Free energy of the Ising antiferromagnet in a field on the triakis triangular lattice

The infinite triakis triangular lattice has sites A, B and C in each cell (x,y). The bonds are A–B, A–B(−1,0), A–B(0,−1), B–B(1,0), B–B(0,1), B–B(1,−1), B–C, B–C(−1,0), B–C(0,−1) and their translates, where a bare letter means cell 0. Each site has a spin + or −, and δᵢⱼ is 1 for equal spins and 0 otherwise, while uᵢ is 1 for + and 0 for −. The Boltzmann weight has a factor (2/3)^δᵢⱼ for each bond and (4/3)^uᵢ for each site. Up to a shift of the energy's zero, that is H = −ΣJσᵢσⱼ − hΣσᵢ with βJ = −0.203 and βh = 0.144. Z sums these weights on a box of N sites with free boundaries. Bound p = lim (ln Z)/N, which is −βf per site.

Bounds are rounded outwards (lower ones down, upper ones up). Gaps and percentages come from the printed numbers.

Give the states +, − independent probabilities (4/7, 3/7) on A and C; (1/2, 1/2) on B. By Gibbs–Bogoliubov, p is at least any state's entropy plus its mean log weight, here 0.6863 + (3/2) ln(2/3) + (23/42) ln(4/3), so p ≥ 0.2356.

Order the sites by y, then x, then letter, and write the weight as a product of one factor W per site, which depends on that site and on a few earlier ones, its shield. Summing over the last site turns its W into a number R(shield), and so on backwards, so each site multiplies Z by between min R and max R. Moving a positive factor from some sites in one W to their translates in another leaves p unchanged, and can make R more even. Each site is numbered 0, and its shield 1, 2, … is the first k of its list, but always includes those before the semicolon, with which it interacts.
A: B(−1,0), B(0,−1); B(1,−1), C(−1,0), C(0,−1), B(2,−1), C(1,−1), B(3,−1), B(−2,0), C(2,−1)
B: A, C(−1,0), B(−1,0), B(1,−1), C(0,−1), B(0,−1); B(2,−1), C(1,−1), B(3,−1), B(−2,0)
C: B; B(2,−1), B(1,−1), C(1,−1), B(3,−1), B(−1,0), C(2,−1), C(−1,0), B(4,−1), B(−2,0)

With nothing moved, only the sites that interact with site 0 matter.
A: W = (2/3)^(δ₀₁ + δ₀₂) · (4/3)^u₀, so R(++) = 16/27 + 1 = 43/27, R(+−) = R(−+) = 8/9 + 2/3 = 14/9, R(−−) = 4/3 + 4/9 = 16/9.
B: W = (2/3)^(δ₀₁ + δ₀₂ + δ₀₃ + δ₀₄ + δ₀₅ + δ₀₆) · (4/3)^u₀. The 64 sums run from R(+++−−−) = 0.3951 + 0.2963 = 0.6914 to R(−−−−−−) = 1.333 + 0.088 = 1.421.
C: W = (2/3)^δ₀₁ · (4/3)^u₀, so R(+) = 8/9 + 1 = 17/9, R(−) = 4/3 + 2/3 = 2.
Hence, rounding outwards, 14/9 × 0.6913 × 17/9 ≤ e^(3p) ≤ 16/9 × 1.422 × 2, and 0.236 ≤ p ≤ 0.541.

At k = 1, move factors from 1,6 of B to 0,2 of A; 4,5 of B to 0,2 of B; 4,6 of B to 0,3 of B; 1 of A to 0 of B; 2 of A to 0 of B and 1 of C to 0 of B.
A: W = (2/3)^(δ₀₁ + δ₀₂) · (4/3)^u₀ · (7/6)^δ₀₂ · (9/8)^u₁ · (11/10)^u₂, so R(++) = 77/90 + 99/80 = 1507/720, R(+−) = 1 + 7/8 = 15/8, R(−+) = 154/135 + 11/15 = 253/135, R(−−) = 4/3 + 14/27 = 50/27.
B: W = (2/3)^(δ₀₁ + δ₀₂ + δ₀₃ + δ₀₄ + δ₀₅ + δ₀₆) · (4/3)^u₀ · (6/7)^(−δ₀₂ − δ₀₃ + δ₁₆ + δ₄₅ + δ₄₆) · (8/9)^u₀ · (10/11)^u₀ · (13/14)^u₀. The 64 sums run from R(+−−+++) = 0.12445 + 0.38095 = 0.5054 to R(−−−+−−) = 0.5717 + 0.1536 = 0.7253.
C: W = (2/3)^δ₀₁ · (4/3)^u₀ · (14/13)^u₁, so R(+) = 112/117 + 14/13 = 238/117, R(−) = 4/3 + 2/3 = 2.
Hence, rounding outwards, 50/27 × 0.5054 × 2 ≤ e^(3p) ≤ 1507/720 × 0.7254 × 238/117, and 0.208 ≤ p ≤ 0.376.

Next, arbitrary moved factors are optimized for each side separately, the lower one by a local search. The upper bound is then the Markov entropy decomposition, which replaces the entropy per site by that of a site given its shield. Gaps are relative to Δ = p − 0.2288, the gain over uniformly random states, which is 0.0524 at the midpoint of the best bounds.
k | shield states | p ≥ | p ≤ | gap/Δ | time
1 | 70 | 0.259 | 0.309 | 95% | 0.1 s
2 | 72 | 0.259 | 0.309 | 95% | 0.1 s
3 | 80 | 0.262 | 0.308 | 88% | 0.2 s
4 | 96 | 0.268 | 0.297 | 55% | 0.2 s
6 | 192 | 0.275 | 0.288 | 25% | 0.2 s
8 | 768 | 0.2797 | 0.2827 | 5.7% | 0.7 s
10 | 3,072 | 0.2798 | 0.2825 | 5.2% | 19 s

Adding C(−1,0) for A and C(1,−1) for C at k = 4 divides the gap by 1.6, while adding B(2,−1) for C at k = 2 doesn't change it to the digits shown. The Bethe approximation, 0.2962, lies 26% of Δ above the best upper bound. At k = 6, the upper bound is 0.541 with nothing moved, 0.467 with one-site factors, 0.289 with pairs, still 0.289 with triples and 0.288 with four-site factors, as with all factors.

The local distribution that attains the k = 10 upper bound has, uncertified, ⟨δᵢⱼ⟩ = 0.432 and ⟨uᵢ⟩ = 0.544, against 0.500 and 0.548 in the product state. With the weight (4/3)^(uᵢ) changed to w^(uᵢ), the bounds on p are these.
w | product state ≥ | k = 6 ≥ | k = 6 ≤
11/10 | 0.133 | 0.173 | 0.186
6/5 | 0.178 | 0.218 | 0.231
5/4 | 0.200 | 0.240 | 0.253
4/3 | 0.235 | 0.275 | 0.288
3/2 | 0.301 | 0.340 | 0.353
5/3 | 0.361 | 0.400 | 0.413
5/2 | 0.611 | 0.645 | 0.658